Magnetization steps of spins 1 on a 9-site fragment of the face-centred cubic lattice

All 9 sites have spin s = 1. H = Σ J Sᵢ·Sⱼ over 14 bonds:
J = 1 on 1–2, 1–5, 2–3, 2–4, 2–5, 2–6, 3–6, 4–6, 5–7, 5–8, 5–9, 6–9, 7–9, 8–9
Bound the lowest energy E(S) of each total spin. With M the total Sᶻ, which M are provably the ground state's in H − hM?

Bounds on E(S) are rounded outwards (lower ones down, upper ones up), and the largest ε is rounded up. Gaps, steps and percentages come from the printed numbers.

The polarized state has E(9) = 14×1 = 14. A magnon Σ uᵢS⁻ᵢ lowers this by ε if εuᵢ = Σⱼ J sⱼ(uᵢ − uⱼ). Here Σⱼ J sⱼ is 2 on {1,3,4,7,8}, 5 on {2,5} and 4 on {6,9}, which leads to ε(ε − 2)²(ε − 4)(ε² − 7ε + 9)(ε³ − 13ε² + 47ε − 32) = 0. The largest ε is the top root of ε³ − 13ε² + 47ε − 32, just under 6.6874. With each spin split into 2s spins 1/2, magnons are bosons whose hard cores and SᶻSᶻ repulsion (J > 0) only raise the energy, so E(9 − k) ≥ 14 − 6.6874k, and ε is the saturation field.

For S = 5, split H − 3.5M into solvable pieces, whose minima add up to a lower bound. S(A) sums the spins on the sites A, and a ⊗ b → c gives the sizes of two spins and of their sum. M′ is a piece's own M:
  0.5 S₂·S₅ is least at 1 ⊗ 1 → 0: 0.5×(−2) = −1
  S₆·S₉ − 0.75M′ is least at 1 ⊗ 1 → 0: −2 − 0.75×0 = −2
  0.5 S₂·S(1,3,4) − 1.5M′ is least at 1 ⊗ 3 → 2: 0.5×(−4) − 1.5×2 = −5; likewise S₅·S(1,7,8)
  0.5 S₆·S(3,4) − 1.25M′ is least at 1 ⊗ 2 → 2: 0.5×(−1) − 1.25×2 = −3; likewise S₉·S(7,8)
  0.25 S(1,2,5)² − 0.5M′ is least at spin 0: 0.25×0 − 0.5×0 = 0
  0.25 S(2,3,6)² − 0.75M′ is least at spin 1: 0.25×2 − 0.75×1 = −0.25; likewise S(2,4,6)², S(5,7,9)² and S(5,8,9)²
Bonds in several pieces get their full J: 2×0.5 = 1 on 1–2, 2–3, 2–5, 2–6, 3–6 (and bonds equivalent by symmetry). The pieces' fields total 2×1.5 + 0.5 = 3.5 on 1; 1.5 + 2×0.75 + 0.5 = 3.5 on 2, 5; 1.5 + 1.25 + 0.75 = 3.5 on 3, 4, 7, 8; 1.25 + 3×0.75 = 3.5 on 6, 9. Subtract the squares' s(s+1) terms, 7.5. The sum is −1 − 2 − 2×5 − 2×3 − 4×0.25 − 7.5 = −27.5, so at M = S, E(S) ≥ −27.5 + 3.5S.

A moment bound minimizes ⟨H⟩ requiring only ⟨O†O⟩ ≥ 0 for spin polynomials O of a given degree (at degree 3, scalars and vectors on connected sites), and that S² acts as S(S+1) in the moments used. From degree 2 it also uses two facts about a sector's lowest state: ⟨[H, Sᵢ·Sⱼ×Sₖ]⟩ = 0, and ⟨[O, [H, O]]⟩ ≥ 0 for O = Σ c Sᵢ·Sⱼ. At S = 5 the sizes are 13 (<0.1 s), 181 (0.1 s) and 781 (0.7 s) moments. Certified bounds on E(S), with the pieces retuned for each S:
S | multiplets | magnons ≥ | pieces ≥ | degree 1 ≥ | degree 2 ≥ | degree 3 ≥ | trial ≤
8 | 8 | 7.312 | 6.666 | −2.489 | 7.249 | 7.312 | 7.313
7 | 36 | 0.625 | 0.000 | −6.957 | 1.555 | 1.709 | 1.712
6 | 111 | −6.063 | −5.500 | −10.413 | −3.106 | −2.927 | −2.912
5 | 258 | −12.750 | −10.000 | −12.873 | −6.744 | −6.569 | −6.534
4 | 468 | −19.437 | −13.000 | −14.663 | −9.256 | −9.009 | −8.949
3 | 672 | −26.125 | −15.500 | −15.950 | −10.931 | −10.627 | −10.492
2 | 750 | −32.812 | −16.000 | −16.733 | −11.960 | −11.741 | −11.696
1 | 603 | −39.500 | −16.000 | −16.991 | −12.319 | −12.168 | −12.148
0 | 232 | −46.187 | −16.000 | −16.469 | −12.031 | −11.959 | −11.954

Relative to the spectrum's width, about 14 + 12.148 = 26.148, the worst gaps to the trial energies are 131% for magnons (at S = 0), 19% for pieces (at S = 3), 37% for degree 1 (at S = 8), 1.7% for degree 2 (at S = 3) and 0.52% for degree 3 (at S = 3).

M = S is lowest wherever its trial energy − hS is below the lower bound − hS′ of every other spin S′. That proves these steps below saturation:
  M = 1 between h = 0 and −11.741 + 12.148 = 0.407
  M = 2 between h = −11.696 + 12.168 = 0.472 and −10.627 + 11.696 = 1.069
  M = 3 between h = −10.492 + 11.741 = 1.249 and −9.009 + 10.492 = 1.483
  M = 4 between h = −8.949 + 10.627 = 1.678 and −6.569 + 8.949 = 2.38
  M = 5 between h = −6.534 + 9.009 = 2.475 and −2.927 + 6.534 = 3.607
  M = 6 between h = −2.912 + 6.569 = 3.657 and 1.709 + 2.912 = 4.621
  M = 7 between h = 1.712 + 2.927 = 4.639 and 7.312 − 1.712 = 5.6
  M = 8 between h = 7.313 − 1.709 = 5.604 and 14 − 7.313 = 6.687
The widest of these, at 5/9 of the full M, spans 17% of the saturation field. With the upper and lower bounds swapped, the same test shows that S = 0 is never lowest at any h ≥ 0.